Nine impenetrable particles of unequal masses

Point particles of masses 6, 3, 3, 4, 4, 4, 6, 6 and 6 keep that order in a hard box of length 1. H = −Σ(1/mᵢ)∂ᵢ², and ψ vanishes at every contact, so this is a billiard in a 9-simplex. Bound its ground energy E, in units of π².

Bounds are rounded outwards (lower ones down, upper ones up). Percentages come from the printed bounds.

Equal masses m are free fermions with E = 285/m, and adding mass lowers E, so 95/2 ≤ E ≤ 95.

Let s₀, …, s₉ be the gaps. Their product φ is positive, and its local energy Hφ/φ, whose minimum is a lower bound (Barta), is 1/(3s₀s₁) + 2/(3s₁s₂) + 2/(3s₂s₃) + 1/(2s₃s₄) + 1/(2s₄s₅) + 1/(2s₅s₆) + 1/(3s₆s₇) + 1/(3s₇s₈) + 1/(3s₈s₉). Apply AM–GM with the weights (8, 8, 8, 7, 7, 7, 6, 6, 8)/65. The resulting monomial is least at s = (8, 16, 16, 15, 14, 14, 13, 12, 14, 8)/130, so π²E ≥ 8×65³/(8¹⁶·12¹²·13¹³·14⁴²·15¹⁵·16³²·24¹⁶·28²¹·36¹²·48¹⁶)^(1/65), or E ≥ 38.90.

Dropping the kinetic energy of every (k + 1)-th particle turns it into a wall that may stand anywhere. A block between walls costs e/length², and by Hölder the blocks together cost at least (Σ∛e)³. Unequal blocks are triangles and tetrahedra, certified by finite elements. Their e and all cube roots are rounded down.

k | frozen particles | blocks' masses and e | cost
1 | 1, 3, 5, 7, 9 | (3) 1/3; (4) 1/4; (4) 1/4; (6) 1/6 | (0.693 + 0.629 + 0.629 + 0.550)³ ≥ 15.64
1 | 2, 4, 6, 8 | (6) 1/6; (3) 1/3; (4) 1/4; (6) 1/6; (6) 1/6 | (0.550 + 0.693 + 0.629 + 0.550 + 0.550)³ ≥ 26.25
2 | 1, 4, 7 | (3, 3) 5/3; (4, 4) 5/4; (6, 6) 5/6 | (1.185 + 1.077 + 0.941)³ ≥ 32.86
2 | 2, 5, 8 | (6) 1/6; (3, 4) 1.450; (4, 6) 1.031; (6) 1/6 | (0.550 + 1.131 + 1.010 + 0.550)³ ≥ 34.04
2 | 3, 6, 9 | (6, 3) 1.214; (4, 4) 5/4; (6, 6) 5/6 | (1.066 + 1.077 + 0.941)³ ≥ 29.33
3 | 1, 5, 9 | (3, 3, 4) 4.237; (4, 6, 6) 2.713 | (1.618 + 1.394)³ ≥ 27.32
3 | 2, 6 | (6) 1/6; (3, 4, 4) 3.888; (6, 6, 6) 7/3 | (0.550 + 1.572 + 1.326)³ ≥ 40.99
3 | 3, 7 | (6, 3) 1.214; (4, 4, 4) 7/2; (6, 6) 5/6 | (1.066 + 1.518 + 0.941)³ ≥ 43.80
3 | 4, 8 | (6, 3, 3) 3.752; (4, 4, 6) 3.062; (6) 1/6 | (1.553 + 1.452 + 0.550)³ ≥ 44.92

Each particle moves in k of its k + 1 rows, so E ≥ 15.64 + 26.25 ≥ 41.89, E ≥ (32.86 + 34.04 + 29.33)/2 ≥ 48.11 and E ≥ (27.32 + 40.99 + 43.80 + 44.92)/3 ≥ 52.34. From above, try Πsᵃ, with a power a for each gap.

gap | adjacent Σ1/m | a | Σ(1/m)/(2a − 1) | mean s
s₀ | 1/6 | 1 | 1/6 | 3/37.5 = 0.080
s₁ | 1/6 + 1/3 = 1/2 | 3/2 | 1/4 | 4/37.5 = 0.107
s₂ | 1/3 + 1/3 = 2/3 | 7/4 | 4/15 | 4.5/37.5 = 0.120
s₃ | 1/3 + 1/4 = 7/12 | 3/2 | 7/24 | 4/37.5 = 0.107
s₄ | 1/4 + 1/4 = 1/2 | 3/2 | 1/4 | 4/37.5 = 0.107
s₅ | 1/4 + 1/4 = 1/2 | 3/2 | 1/4 | 4/37.5 = 0.107
s₆ | 1/4 + 1/6 = 5/12 | 3/2 | 5/24 | 4/37.5 = 0.107
s₇ | 1/6 + 1/6 = 1/3 | 5/4 | 2/9 | 3.5/37.5 = 0.093
s₈ | 1/6 + 1/6 = 1/3 | 5/4 | 2/9 | 3.5/37.5 = 0.093
s₉ | 1/6 | 1 | 1/6 | 3/37.5 = 0.080

With Σ(2a + 1) = 37.5 and the fourth column's sum, Dirichlet's integral gives π²E ≤ 36.5×35.5×(413/180)/4. A polynomial factor improves on it:

degree | terms | E ≤ | excess over 52.34 | time
0 | 1 | 75.31 | 44% | 8 ms
1 | 10 | 75.05 | 43% | 10 ms
2 | 55 | 69.15 | 32% | 10 ms
3 | 220 | 67.74 | 29% | 0.1 s

So 52.34 ≤ E ≤ 67.74, where the lower bound is that of k = 3. The last trial state has the mean gaps (0.076, 0.108, 0.120, 0.114, 0.109, 0.109, 0.102, 0.094, 0.093, 0.075).